Temple's bound with a proved gap for a 16-site piece of the square lattice in the Hubbard model

The sites, with one orbital each, lie on a square grid:

     1   2   3
     4   5   6   7
 8   9      10  11  12
13  14          15  16

The 20 nearest-neighbour bonds are 1–2–3, 4–5–6–7, 8–9, 10–11–12, 13–14, 15–16, 1–4, 2–5, 3–6, 4–9, 6–10, 7–11, 8–13, 9–14, 11–15 and 12–16. The Hamiltonian is H = −t Σ hᵢⱼ + U Σ nᵢ↑nᵢ↓, where hᵢⱼ = Σσ (c†ᵢσ cⱼσ + h.c.) hops along a bond. Here t = 1 and U = 3, so energies are in units of t.

With four electrons and total spin 0, this finite lattice model has 5,440 multiplets, with energies E₀ ≤ E₁ ≤ …. We bound E₀ from both sides, using only products of the Hamiltonian with vectors.

Bounds are rounded outwards: lower ones (including Temple's ρ) down, and upper ones (the mean energies) up. Differences and percentages come from the printed numbers.

Temple's inequality says that a state with mean energy m and variance σ² gives E₀ ≥ m − σ²/(ρ − m), provided that m < ρ ≤ E₁. It follows from ⟨(H − E₀)(H − ρ)⟩ ≥ 0. A Ritz value for E₁ is an upper bound, so it can't serve as ρ. But the repulsion is positive, so no level Eⱼ falls as U grows, and at U = 0 all are known. The one-electron levels are ±2.7390, ±2.3375, ±2.0315, ±1.4425, ±0.8337, ±0.3616 and 0 (four times). Listing their occupations from the lowest up, the free singlets begin:

level | occupations | energy
E₀ | 22 | −10.1530
E₁ | 211 | −9.8470
E₂ | 202 | −9.5410
E₃ | 121 | −9.4455
E₄ | 2101 | −9.2580
E₅ | 112 | −9.1395

The free E₁ gives ρ = −9.848, but at U = 3 the best trial state has m = −9.587718, which is above it. So start from E₃ ≥ −9.446 and raise U in steps, with the start and the steps planned from the numerical low spectrum up to the final U. Eⱼ ≥ x means that at most j levels lie below x, so finding i of them in a window under x leaves at most j − i below the window, there and at all larger U. Residuals verify each value to 10⁻⁴ (0.04 s in all, without the planning).

U | known | eigenvalues found below that | conclusion
0.3 | E₃ ≥ −9.446 | −9.4576 | E₂ ≥ −9.458
1.45 | E₂ ≥ −9.458 | −9.4667 | E₁ ≥ −9.467

So ρ = −9.467 is valid at U = 3, whereas such a chain from E₂ is estimated to end near −9.56. The trial states are Lanczos vectors grown from the free ground singlet, which has Σ⟨nᵢ↑nᵢ↓⟩ = 0.0101 + 0.0216 + 0.0066 + 0.0336 + 0.0340 + 0.0400 + 2×0.0148 + 2×0.0032 + 0.0183 + 0.0800 + 2×0.0116 + 0.0016 + 0.0055 = 0.3105, and so m ≈ −10.1530 + 3×0.3105. The tridiagonal matrix begins with −9.22, −1.14, −0.96, 4.01, −0.20 on its diagonal and 1.51, 3.00, 5.59, 6.31 beside it. Lehmann's bound is Temple's for the vector of the same Krylov space that makes it highest. Widths are shares of the 0.367 that m gains in all.

Lanczos steps | m ≥ E₀ | σ² | ρ − m | Temple | width | Lehmann | width
0 | −9.221 | 2.27 | −0.246 | no bound | – | no bound | –
1 | −9.4937 | 0.283 | 0.0267 | −20.1 | 2890% | −19.6 | 2754%
2 | −9.5311 | 0.1536 | 0.0641 | −11.93 | 654% | −11.15 | 441%
3 | −9.547 | 0.0678 | 0.080 | −10.40 | 232% | −10.07 | 143%
4 | −9.560 | 0.0631 | 0.093 | −10.24 | 185% | −9.84 | 76%
6 | −9.575 | 0.0284 | 0.108 | −9.84 | 72% | −9.664 | 24%
8 | −9.5832 | 0.01158 | 0.1162 | −9.683 | 27% | −9.618 | 9.5%
10 | −9.586 | 0.00410 | 0.119 | −9.621 | 9.5% | −9.599 | 3.5%
12 | −9.5870 | 0.00157 | 0.1200 | −9.601 | 3.8% | −9.5917 | 1.3%
15 | −9.5875 | 0.000519 | 0.1205 | −9.5919 | 1.2% | −9.5889 | 0.38%
20 | −9.587718 | 0.0000085 | 0.120718 | −9.587789 | 0.019% | −9.587757 | 0.011%

Taking E₀ ≈ −9.587718, after eight steps the upper bound is off by 0.0045 and Temple's by 0.095. The inequality allows the admixed states to sit at ρ, 0.121 above E₀, while their typical excitation energy σ²/(m − E₀) is 0.01158/0.0045 ≈ 2.6. The numerical E₁ ≈ −9.213 in place of ρ would narrow Temple's last bracket by a factor of 3.10. Temple's last bound is −9.587789, and Lehmann's best gives −9.587757 ≤ E₀ ≤ −9.587718. This singlet is nondegenerate, with the next at least 0.120718 higher.